Moment bounds for ions of spin 1/2 and 1 joined by a ligand at 120°

The cluster has five orbitals and seven electrons, with model parameters in eV:
- ion A: orbital d₁ at ε = 1; U = 3
- ligand L: orbitals x and y at ε = −6; U = 3, J = 0.6
- ion B: orbitals d₁ and d₂ at ε = −1; U = 3, J = 0.5
Each atom has Σ εᵢnᵢ + U Σ nᵢ↑nᵢ↓, plus Kanamori's (U − 5J/2)nᵢnⱼ − 2J Sᵢ·Sⱼ + J(c†ᵢ↑c†ᵢ↓cⱼ↓cⱼ↑ + h.c.) for each pair of its orbitals. The hopping −t Σσ (c†ᵢσ cⱼσ + h.c.) has t = 1.04 for A(d₁)–L(x); t = −1.04 for B(d₁)–L(x); t = 0.6 for A(d₁)–L(y) and B(d₁)–L(y).

E(S) is this finite model's lowest energy with total spin S, measured from −11.5 eV, the rounded minimum without hopping. Do high-degree operators on single atoms or bilinears between atoms give the better lower bound?

Bounds are rounded outwards (lower ones down, upper ones up). Gaps and percentages come from the printed numbers, and those marked ≤ are rounded up.

Writing n(s) for n electrons with spin s, the interacting atoms have these lowest energies at and near their fillings:
- A: 0(0) at 0; 1(1/2) at 1; 2(0) at 5
- L: 2(0) at −9.6; 2(1) at −10.8; 3(1/2) at −12; 4(0) at −12
- B: 1(1/2) at −1; 2(0) at 0.5; 2(1) at −0.5; 3(1/2) at 3.5

Without hopping, a lowest state has 1(1/2) on A, 4(0) on L and 2(1) on B, at 1 − 12 − 0.5. With it, numerical eigenvectors give E(1/2) ≤ −0.68442 and E(3/2) ≤ −0.65109. For certified lower bounds we minimize ⟨H⟩ over symmetric moments that make ⟨X†Y⟩ positive semidefinite for X and Y in one list for the whole cluster, in a state annihilated by Σnᵢ − 7, by the total Sᶻ − S and S⁺, and by operators that lead to an impossible sector. The list always has 1, c, c† and the bilinears within each atom.

One route adds the bilinears between atoms, which gives the D, Q and G conditions. The other makes each interacting atom's density matrix positive, and adds the spin-½ parts of its cubic operators c†cc and quintic ones c†c†ccc, with adjoints, in which just one orbital, a hopping one, appears an odd number of times. For example, with L's orbitals numbered in order, the commutator of c₁↑ with that atom's energy is −6c₁↑ + 3n₁↓c₁↑ + 1.2n₂↑c₁↑ + 1.8n₂↓c₁↑ − 0.6S⁻₂c₁↓ + 0.6c†₁↓c₂↓c₂↑. Spin dressing adds Sᶻc↑ + S⁻c↓, with an ion's spin and another atom's hopping electron.

constraints | moments for each S | seconds | E(1/2) ≥ | E(3/2) ≥ | gap/|E(1/2)|
atomic density matrices | 127, 127 | 0.2 | −0.969 | −0.6552 | 42%
those + cubic | 277, 277 | 0.6 | −0.7233 | −0.65111 | 5.7%
those + cubic + quintic | 549, 549 | 1.6 | −0.7193 | −0.65111 | 5.1%
DQG | 273, 273 | 0.4 | −0.68444 | −0.65110 | ≤0.01%
DQG + atomic density matrices | 285, 285 | 0.9 | −0.68444 | −0.65110 | ≤0.01%
both routes | 645, 645 | 3.6 | −0.68443 | −0.65110 | ≤0.01%
both + spin dressing | 847, 847 | 6.5 | −0.68443 | −0.65110 | ≤0.01%

For the doublet, which hopping takes down to −0.684 eV, DQG ends within 0.02 meV, while the atomic route leaves 34.88 meV. The trial states put the quartet 33.33 meV above the doublet, and the table proves at least 33.32 meV. These are some uncertified optimal moments for S = 1/2, each rounded on its own, where a hop is Σσ (c†c + h.c.).

mean of | first row | with cubic | DQG | last row | trial state, symmetrized
electrons in A(d₁) | 1.000 | 1.036 | 1.072 | 1.072 | 1.072
electrons in L(x) | 1.792 | 1.863 | 1.880 | 1.880 | 1.880
electrons in L(y) | 1.986 | 1.966 | 1.973 | 1.973 | 1.973
electrons in B(d₁) | 1.000 | 1.044 | 1.075 | 1.075 | 1.075
electrons in B(d₂) | 1.222 | 1.092 | 1.000 | 1.000 | 1.000
spin squared on A | 0.750 | 0.716 | 0.690 | 0.690 | 0.690
spin squared on B | 1.709 | 1.806 | 1.897 | 1.897 | 1.897
hop A(d₁)–L(x) | 0.845 | 0.564 | 0.512 | 0.512 | 0.512
hop A(d₁)–L(y) | 0.089 | 0.236 | 0.204 | 0.204 | 0.204
hop L(x)–B(d₁) | −0.844 | −0.552 | −0.510 | −0.510 | −0.510
hop L(y)–B(d₁) | 0.089 | 0.230 | 0.203 | 0.203 | 0.203
spin product of A and B | −0.789 | −0.845 | −0.881 | −0.881 | −0.881

Scaling every hopping changes the comparison as follows, leaving out S = 3/2 (within 1 meV throughout).

S | factor | E(S) ≤ | with cubic | gap | DQG | gap
1/2 | 0.25 | −0.044883 | −0.04507 | 0.42% | −0.044884 | ≤0.01%
1/2 | 0.5 | −0.17762 | −0.1805 | 1.6% | −0.17763 | ≤0.01%
1/2 | 2 | −2.45659 | −2.730 | 11% | −2.45665 | ≤0.01%
1/2 | 4 | −8.69450 | −8.800 | 1.2% | −8.69456 | ≤0.01%